Bounds on ground-state correlations in the Hubbard model on the ladder with unequal legs at n = 1

Spin-½ electrons move on an infinite one-dimensional lattice with sites A and B in each cell. Each cell's bonds, with the far end's cell offset in brackets, are of three types:
  α (one leg): A–A(1), with t = 1
  β (the other leg): B–B(1), with t = 0.3
  γ (rungs): A–B, with t = 0.5
Each site has three bonds.

  H = −Σ_bonds t T_ij + Σ_sites (U/2) q_i²,

with T_ij = Σ_σ (c†_iσ c_jσ + h.c.) and q_i = n_i − 1. Here U = 10. There is n = 1 electron per site, and e is the ground-state energy per site. What can be proved about ⟨q(B0)²⟩ and ⟨S(A0)·S(A1)⟩, with S_i the spin at i, and about other local means, in any ground state averaged over the translations and point symmetries of H? Sites are named by position, so B1 is site B of cell 1.

Bounds and proved ranges are rounded outwards (lower ends down, upper ends up). Percentages and ratios come from the printed numbers.

Averaging also over spin rotations and the particle–hole symmetry changes none of the means bounded here. The state's expectation values (moments) have the given density, and obey four more kinds of constraint. Minimizing and maximizing a mean over all symmetric moments that do so is a semidefinite program, whose dual certifies the range.

Positivity: ⟨O†O⟩ ≥ 0 for every O on one bond, and for all linear combinations of the following. Operators are taken from windows: those of radius 0 to 5, counted in bonds, around the sites B0 B1 hold 2, 6, 10, 14, 18 and 22 sites. The largest supplies c_i; b_i. That of radius 1 supplies S_i; {n_i, n_i²}; c_i c_i; c†_i c_j; c_i c_j; q_i c_j; S_i c_j; c†_i c_j c_j; S_i S_j; S_i c_l; q_i c_l. Here a pair i, j is a bond; l is two bonds from i; b_iσ = (2n_i,−σ − 1)c_iσ. Adjoints and all spin components are included. Positivity is also imposed for all O on the sites A0 B0 A1 B1. These involve 847 moments and give e ≥ −0.2001.

Energy: a ground state lies below every trial state. Uncorrelated sites, filled at random so as to minimize just the on-site terms, have energy 0. A Hartree–Fock state in a doubled cell (local spins up to 0.50, hardly any net spin) gives e ≤ −0.1321. Matrix-product states of bond dimension 16, 40 and 100 give e ≤ −0.1625, −0.1651 and −0.1655. So the moments' energy is held below −0.1655.

Stationarity: ⟨[H, O]⟩ = 0 for every number-conserving O. A search among O of low degree gave 30 independent equations with no new moments, raising the bound to −0.1994. Of four simple examples, the three most violated without stationarity follow. We write P_ij = c†_i↑ c†_i↓ c_j↓ c_j↑ + h.c., X_ij = Σ_σ (c†_iσ c_jσ + h.c.)(n_i,−σ − ½), Y_ij = Σ_σ (c†_iσ c_jσ + h.c.)(n_i,−σ − n_j,−σ)², S_ij = ½ c†_i σ c_j + h.c. (σ being the Pauli matrices) and R_kij = c†_k↑ c†_k↓ (c_i↓ c_j↑ + c_j↓ c_i↑) + h.c.
O = Σ_σ (n_i,−σ − ½) c†_iσ c_jσ − h.c., with i = B2, j = B1, gives after merging equivalent terms
  −0.3 + 0.6⟨q(B1)²⟩ + 0.5⟨X(B2,A1)⟩ − 0.3⟨q(B1) q(B2)⟩ + 1.2⟨S(B1)·S(B2)⟩ + 0.6⟨P(B1,B2)⟩ + 5⟨Y(B1,B2)⟩ + 0.3⟨X(B0,B2)⟩ − 0.25⟨q(B2) T(B1,A2)⟩ + ⟨S(B2)·S(B1,A2)⟩ + 0.5⟨R(B2,B1,A2)⟩ − 0.15⟨q(B2) T(B1,B3)⟩ + 0.6⟨S(B2)·S(B1,B3)⟩ + 0.3⟨R(B2,B1,B3)⟩ = 0.
From the best trial state's unrounded means these terms are about −0.300, 0.006, 0.007, 0.001, −0.480, 0.001, 0.749, 0.0005, 0.002, 0.011, 0.003, 0.001, −0.003 and 0.001, with sum −0.001. Without stationarity, the moments found at the lowest and highest ⟨q(B0)²⟩ make it −0.41 and 1.24.
O = Σ_σ (n_i,−σ − ½) c†_iσ c_jσ − h.c., with i = B0, j = A0, gives after merging equivalent terms
  −0.5 + ⟨q(B0)²⟩ − 0.5⟨q(A0) q(B0)⟩ + 2⟨S(A0)·S(B0)⟩ + ⟨P(A0,B0)⟩ + 5⟨Y(A0,B0)⟩ + 2⟨X(B1,A0)⟩ − 0.3⟨q(B0) T(A0,B1)⟩ + 1.2⟨S(B0)·S(A0,B1)⟩ + 0.6⟨R(B0,A0,B1)⟩ = 0.
From the best trial state's unrounded means these terms are about −0.5000, 0.0093, 0.0023, −0.5053, 0.0045, 0.9415, 0.0295, 0.0018, 0.0126 and 0.0037, with sum −0.0001. Without stationarity, the moments found at the lowest and highest ⟨q(B0)²⟩ make it −0.52 and 0.54.
O = Σ_σ (n_i,−σ − ½) c†_iσ c_jσ − h.c., with i = A0, j = B0, gives after merging equivalent terms
  −0.5 + ⟨q(A0)²⟩ − 0.5⟨q(A0) q(B0)⟩ + 2⟨S(A0)·S(B0)⟩ + ⟨P(A0,B0)⟩ + 5⟨Y(A0,B0)⟩ + 0.6⟨X(A0,B1)⟩ − ⟨q(A0) T(B0,A1)⟩ + 4⟨S(A0)·S(B0,A1)⟩ + 2⟨R(A0,B0,A1)⟩ = 0.
From the best trial state's unrounded means these terms are about −0.50, 0.05, 0.002, −0.51, 0.005, 0.94, 0.01, 0.02, −0.06 and 0.04, which cancel to two decimals. Without stationarity, the moments found at the lowest and highest ⟨q(B0)²⟩ make it −0.46 and 0.44.

Stability: the state is a ground state of H − μN for some chemical potential μ, so ⟨O†[H − μN, O]⟩ ≥ 0. This is imposed for linear combinations of one-site operators from the window of radius 1. Particle–hole symmetry allows μ = 0, so they may add or remove particles. For Hermitian O it is the sum rule ⟨[O, [H, O]]⟩ ≥ 0:
  O = q(B0) gives 0.5⟨T(A0,B0)⟩ + 0.6⟨T(B0,B1)⟩ ≥ 0.

The table has the proved ranges as constraints are added, and then as some are weakened again.
constraints | ⟨q(B0)²⟩ | ⟨S(A0)·S(A1)⟩ | seconds
single bonds and energy | 0.0000 to 0.3162 | −0.749 to 0.228 | <0.1
positivity and energy | 0.0000 to 0.0433 | −0.709 to −0.171 | 3
+ stationarity | 0.0013 to 0.0268 | −0.649 to −0.206 | 3
+ stability | 0.0013 to 0.0189 | −0.649 to −0.206 | 3
all four, with the mean-field ceiling −0.1321 | 0.0009 to 0.0201 | −0.658 to −0.049 | 3
no energy ceiling | 0.0000 to 0.0210 | −0.658 to 0.250 | 3
no energy ceiling and no stability | 0.0000 to 1.0000 | −0.662 to 0.250 | 2
For ⟨q(B0)²⟩, stationarity narrows the range by 41%, and stability then narrows it by 31%. With no ceiling it is 1.2 times as wide, and there stability cuts 98% of the range. For ⟨S(A0)·S(A1)⟩, stationarity narrows the range by 18%. With no ceiling it is 2.0 times as wide.

With all constraints, the proved ranges are these, beside uncertified values.
mean | bonds apart | proved range | best trial state | mean field
⟨q(B0)²⟩ | 0 | 0.0013 to 0.0189 | 0.0093 | 0.0083
⟨q(A0)²⟩ | 0 | 0.033 to 0.094 | 0.052 | 0.043
⟨T(A0,B0)⟩ | 1 | 0.003 to 0.340 | 0.195 | 0.193
⟨T(A0,A1)⟩ | 1 | 0.365 to 0.724 | 0.497 | 0.389
⟨T(B0,B1)⟩ | 1 | −0.005 to 0.214 | 0.150 | 0.117
⟨S(A0)·S(A1)⟩ | 1 | −0.649 to −0.206 | −0.389 | −0.243
⟨S(B0)·S(B1)⟩ | 1 | −0.496 to 0.250 | −0.400 | −0.247
⟨S(A0)·S(B0)⟩ | 1 | −0.624 to 0.223 | −0.253 | −0.240
⟨S(B0)·S(B2)⟩ | 2 | −0.746 to 0.250 | 0.203 | 0.246
⟨S(A0)·S(B1)⟩ | 2 | −0.332 to 0.238 | 0.176 | 0.237
⟨q(B0) q(B1)⟩ | 1 | −0.008 to 0.004 | −0.002 | −0.002
⟨q(A0) q(B0)⟩ | 1 | −0.013 to 0.006 | −0.005 | −0.005
⟨q(A0) q(A1)⟩ | 1 | −0.054 to −0.004 | −0.023 | −0.019
⟨q(A0) q(B1)⟩ | 2 | −0.010 to 0.009 | −0.0002 | −0.00008
⟨P(A0,A1)⟩ | 1 | 0.007 to 0.050 | 0.023 | 0.019
⟨P(B0,B1)⟩ | 1 | −0.004 to 0.008 | 0.002 | 0.002

The sign of the spin correlation is antiferromagnetic for ⟨S(A0)·S(A1)⟩, and left open for ⟨S(B0)·S(B1)⟩, ⟨S(A0)·S(B0)⟩, ⟨S(B0)·S(B2)⟩ and ⟨S(A0)·S(B1)⟩. The ranges prove, for instance, ⟨q(A0)²⟩ > ⟨q(B0)²⟩ and ⟨T(A0,A1)⟩ > ⟨T(A0,B0)⟩. They exclude none of the mean-field values. The energy itself is known to 20% of the 0.1655 gained over the uncorrelated sites: −0.1994 ≤ e ≤ −0.1655.